Glauber dynamics of a lattice gas on the two-leg ladder

Every site of the two-leg ladder (each site has 2 leg bonds and 1 rung bond) has a particle (●) or none (○). A configuration's weight has a factor 2 per leg bond with both ends occupied, 0 per rung bond with both ends occupied and 3/2 per particle. At rate 1 each site is redrawn given the rest. Bound the generator's least nonzero decay rate Δ, for all large periodic systems whose length is a multiple of 6 cells.

All bounds and ranges are rounded outwards (lower limits down, upper ones up). The percentage width comes from the printed bounds.

Dobrushin's bound. A one-site difference between two coupled copies heals at rate 1. It spreads to a neighbour no faster than its influence, the total variation by which it changes that neighbour's law. So Δ ≥ 1 − Σ influence. Throughout, outside neighbours are treated as independent, even if shared or adjacent, which only adds cases. A site's law, as one neighbour (the partner) changes, with one row for each value of its odds:
other neighbours | odds ●:○ without the partner | P(●) if the partner is ●, ○ | influence
leg bond:
leg ●, rung ● | 0:1 | 0, 0 | 0
leg ●, rung ○ | 3:1 | 6/7, 3/4 | 3/28
leg ○, rung ○ | 3:2 | 3/4, 3/5 | 3/20
rung bond:
leg ●● | 6:1 | 0, 6/7 | 6/7
leg ●○ | 3:1 | 0, 3/4 | 3/4
leg ○○ | 3:2 | 0, 3/5 | 3/5
Here 1 − (2·0.15 + 1·6/7) is −11/70, so it fails.

Pairs. Minus the generator is a sum H of projectors hₓ = 1 − (conditional average over site x), which commute unless adjacent, so H² ≥ H + Σ{h,h′} over bonds. Also {h,h′} ≥ −c(h + h′), with c the two sites' maximal correlation given the rest. The largest distinct values:
bond | their odds without each other | joint weights | c²
leg | 3:2, 3:2 | [[9,3], [3,2]] | 9²/(12·5·12·5) = 9/400
rung | 6:1, 6:1 | [[0,6], [6,1]] | 36²/(6·7·6·7) = 36/49
So the largest c on each bond equals the largest influence, and this gains nothing on Dobrushin.

Clusters. A semidefinite program shares the products in H² among the bonds and the connected sets of k sites, so that each set's Σb{h,h′} + Σah is ≥ 0 for every boundary. Then Δ ≥ 1 − Σa, summed over the sets that contain a site.
k | shapes | boundary cases | Δ ≥ (each a constant) | Δ ≥ (each a depends on the neighbours) | unknowns in the latter | seconds
2 | 2 | 11 | fails (≈ −0.16) | fails (≈ −0.037) | 7 | 0.02
3 | 2 | 40 | fails (≈ −0.026) | 0.0592 | 30 | 0.05
4 | 5 | 113 | 0.0782 | 0.116 | 73 | 0.4
5 | 6 | 316 | 0.0873 | 0.121 | 158 | 3
Without the positive products of non-neighbours, k = 5 gives 0.117.

Upper bound. Δ ≤ ⟨H²⟩/⟨H⟩ for any test function. Take Σεₓuₓ, with u = 1, 0 on ●, ○ and ε changing sign across rung bonds only. With dₓ = hₓuₓ, the ratio is 1 + 2Σ_bonds Re(ε*ε′)⟨dd′⟩/Σ_sites |ε|²⟨d²⟩. Each average lies between its extremes over all boundary conditions of a surrounding patch:
patch | ⟨d²⟩ | ⟨dd′⟩ leg | ⟨dd′⟩ rung | Δ ≤
6 sites (0.01 s) | 0.096 to 0.108 | −0.0127 to −0.0055 | 0.0719 to 0.0741 | 0.233
10 sites (0.01 s) | 0.101 to 0.105 | −0.00854 to −0.00782 | 0.0728 to 0.0731 | 0.158
14 sites (0.02 s) | 0.1028 to 0.1038 | −0.00833 to −0.00813 | 0.07294 to 0.07296 | 0.141
20 sites (0.4 s) | 0.1031 to 0.1034 | −0.00826 to −0.00823 | 0.072952 to 0.072954 | 0.136
Per cell, the last is 1 + (−4·0.00823 − 2·0.072952)/(2·0.1034). So 0.121 ≤ Δ ≤ 0.136, a width of 11% of the upper bound.